Heisenberg triangular-lattice fragment of five spins with a mode that stretches one bond and shortens another

With Pauli matrices X, Y, Z, and no cut-off on the quanta, whose energy is the unit,
H = h + a†a + gV(a + a†), g = 0.6,
h = 0.25(X₁X₂ + Y₁Y₂ + Z₁Z₂ + X₂X₃ + Y₂Y₃ + Z₂Z₃ + X₂X₅ + Y₂Y₅ + Z₂Z₅ + X₃X₄ + Y₃Y₄ + Z₃Z₄ + X₃X₅ + Y₃Y₅ + Z₃Z₅),
V = −X₁X₂ − Y₁Y₂ − Z₁Z₂ + X₂X₃ + Y₂Y₃ + Z₂Z₃.
Enclose the lowest energy E.

Bounds are rounded outwards (lower ones down, upper ones up). Gaps come from the printed numbers.

h has the lowest level −1.868. With |A|² = A†A, dropping |a + gV|² leaves h − 0.36V² ≥ −6.135, where
V² = 6 − 2(X₁X₂ + Y₁Y₂ + Z₁Z₂ + X₁X₃ + Y₁Y₃ + Z₁Z₃ + X₂X₃ + Y₂Y₃ + Z₂Z₃).
The bound ignores the commutators
C = [h, V] = −i(X₁Y₂Z₃ − X₁Z₂Y₃ − Y₁X₂Z₃ + Y₁Z₂X₃ + Z₁X₂Y₃ − Z₁Y₂X₃) − 0.5i(X₁Y₂Z₅ − X₁Z₂Y₅ − Y₁X₂Z₅ + Y₁Z₂X₅ + Z₁X₂Y₅ − Z₁Y₂X₅ − X₂Y₃Z₄ + X₂Z₃Y₄ + Y₂X₃Z₄ − Y₂Z₃X₄ − Z₂X₃Y₄ + Z₂Y₃X₄),
D = [V, C] = −4(X₁X₂ + Y₁Y₂ + Z₁Z₂ + X₂X₃ + Y₂Y₃ + Z₂Z₃) + 8(X₁X₃ + Y₁Y₃ + Z₁Z₃) + 2(X₁X₅ + Y₁Y₅ + Z₁Z₅ + X₂X₄ + Y₂Y₄ + Z₂Z₄ − X₂X₅ − Y₂Y₅ − Z₂Z₅ − X₃X₄ − Y₃Y₄ − Z₃Z₄) − X₁Y₂X₃Y₄ + X₁Y₂Y₃X₄ − X₁Z₂X₃Z₄ + X₁Z₂Z₃X₄ + Y₁X₂X₃Y₄ − Y₁X₂Y₃X₄ − Y₁Z₂Y₃Z₄ + Y₁Z₂Z₃Y₄ + Z₁X₂X₃Z₄ − Z₁X₂Z₃X₄ + Z₁Y₂Y₃Z₄ − Z₁Y₂Z₃Y₄ − X₁X₂Y₃Y₅ − X₁X₂Z₃Z₅ + X₁Y₂X₃Y₅ + X₁Z₂X₃Z₅ + Y₁X₂Y₃X₅ − Y₁Y₂X₃X₅ − Y₁Y₂Z₃Z₅ + Y₁Z₂Y₃Z₅ + Z₁X₂Z₃X₅ + Z₁Y₂Z₃Y₅ − Z₁Z₂X₃X₅ − Z₁Z₂Y₃Y₅,
C†C = 9 − 2.5(X₁X₂ + Y₁Y₂ + Z₁Z₂ + X₂X₃ + Y₂Y₃ + Z₂Z₃) − 2(X₁X₃ + Y₁Y₃ + Z₁Z₃ + X₁X₄ + Y₁Y₄ + Z₁Z₄ − X₃X₅ − Y₃Y₅ − Z₃Z₅) − 0.5(X₁X₅ + Y₁Y₅ + Z₁Z₅ + X₂X₄ + Y₂Y₄ + Z₂Z₄ + X₂X₅ + Y₂Y₅ + Z₂Z₅ + X₃X₄ + Y₃Y₄ + Z₃Z₄) + 2(X₁X₂X₃X₄ + Y₁Y₂Y₃Y₄ + Z₁Z₂Z₃Z₄ − X₁X₂X₃X₅ − Y₁Y₂Y₃Y₅ − Z₁Z₂Z₃Z₅) + X₁X₂Y₃Y₄ + X₁X₂Z₃Z₄ + X₁Y₂X₃Y₄ + X₁Z₂X₃Z₄ + Y₁X₂Y₃X₄ + Y₁Y₂X₃X₄ + Y₁Y₂Z₃Z₄ + Y₁Z₂Y₃Z₄ + Z₁X₂Z₃X₄ + Z₁Y₂Z₃Y₄ + Z₁Z₂X₃X₄ + Z₁Z₂Y₃Y₄ − X₁Y₂X₃Y₅ − X₁Y₂Y₃X₅ − X₁Z₂X₃Z₅ − X₁Z₂Z₃X₅ − Y₁X₂X₃Y₅ − Y₁X₂Y₃X₅ − Y₁Z₂Y₃Z₅ − Y₁Z₂Z₃Y₅ − Z₁X₂X₃Z₅ − Z₁X₂Z₃X₅ − Z₁Y₂Y₃Z₅ − Z₁Y₂Z₃Y₅ + 0.5(X₁X₃Y₄Y₅ + X₁X₃Z₄Z₅ − X₁Y₃X₄Y₅ − X₁Z₃X₄Z₅ − Y₁X₃Y₄X₅ + Y₁Y₃X₄X₅ + Y₁Y₃Z₄Z₅ − Y₁Z₃Y₄Z₅ − Z₁X₃Z₄X₅ − Z₁Y₃Z₄Y₅ + Z₁Z₃X₄X₅ + Z₁Z₃Y₄Y₅).

Eigenstates have ⟨[H, Va]⟩ = ⟨(C − V)a − gV²⟩ = 0. Adding cg times this and its adjoint turns the square into |a + g(1 − c)V − gcC|², and leaves h − g²[(1 + c²)V² − c(1 − c)D + c²C†C]. Its lowest level, a lower bound on E for any c, is at least −6.020 at c = 0.02, −5.985 at 0.03, −5.954 at 0.05, −6.087 at 0.1 and −6.502 at 0.15 (near the best of eleven values tried, 10 ms in all). For c = 0.05 the operator is
h − 0.3609V² + 0.0171D − 0.0009C†C.

The adiabatic bound works with the coordinate q = (a + a†)/2 instead. The zero-point energy of an oscillator of frequency κ gives a†a ≥ (1 − κ²)q² − (1 − κ)/2, and what is left can be minimized at each q. The lowest level of h + 1.2qV is concave in q, so it lies above its chords, and its slope is at most 4.2 in size. At q = −2.8, −2.4, …, 2.8 it is at least −13.252, −11.592, −9.932, −8.274, −6.619, −4.971, −3.344, −1.869, −2.401, −3.998, −5.639, −7.292, −8.949, −10.607, −12.267. With κ = 0.05 the worst piece is −1.632 + 4.15q + 0.9975q² − 0.475, at q ≈ −2.080, so E ≥ −6.424. A finer and wider grid gives −6.423 at κ = 0.05, and a coherent state at q = −2.1 gives E ≤ −5.936.

Ritz gives −3.314 with 1 quantum, −4.216 with 2, −5.207 with 4, −5.853 with 8 and −5.938218 with 16. From below, E ≥ x if every 32×32 pivot Fₙ = h + n − x − (n + 1)g²VFₙ₊₁⁻¹V is positive, where a completed square shows Fₙ ≥ n/2 for large n. With that and Ritz at 43 quanta, E is in [−5.9382469, −5.9382468] (80 ms). Relative to the shift from h's level (≈ 4.07) the gaps are 4.8% (square), 0.39% (commutator) and 12% (adiabatic).

uncertified means | h | V² | D | C†C
lowest level at c = 0 | −1.82 | 11.97 | 20.28 | 20.40
at c = 0.05 | −1.68 | 11.98 | 3.75 | 13.95
Ritz state, with ⟨a†a⟩ ≈ 4.3 | −1.64 | 11.99 | 1.64 | 13.75

As g varies, with the lower bounds on the left:
g | square | commutator (c) | adiabatic (κ) | E | coherent state
0.15 | −2.124 | −2.083 (0.2) | −2.348 (0.55) | [−2.057, −2.056] | −2.032
0.3 | −2.914 | −2.796 (0.15) | −3.190 (0.2) | [−2.759, −2.758] | −2.746
0.45 | −4.252 | −4.094 (0.1) | −4.536 (0.1) | [−4.065, −4.064] | −4.061
0.6 | −6.135 | −5.954 (0.05) | −6.423 (0.05) | [−5.939, −5.938] | −5.936
0.9 | −11.530 | −11.340 (0.02) | −11.826 (0.05) | [−11.327, −11.326] | −11.325
1.2 | −19.087 | −18.903 (0.01) | −19.382 (0) | [−18.882, −18.881] | −18.873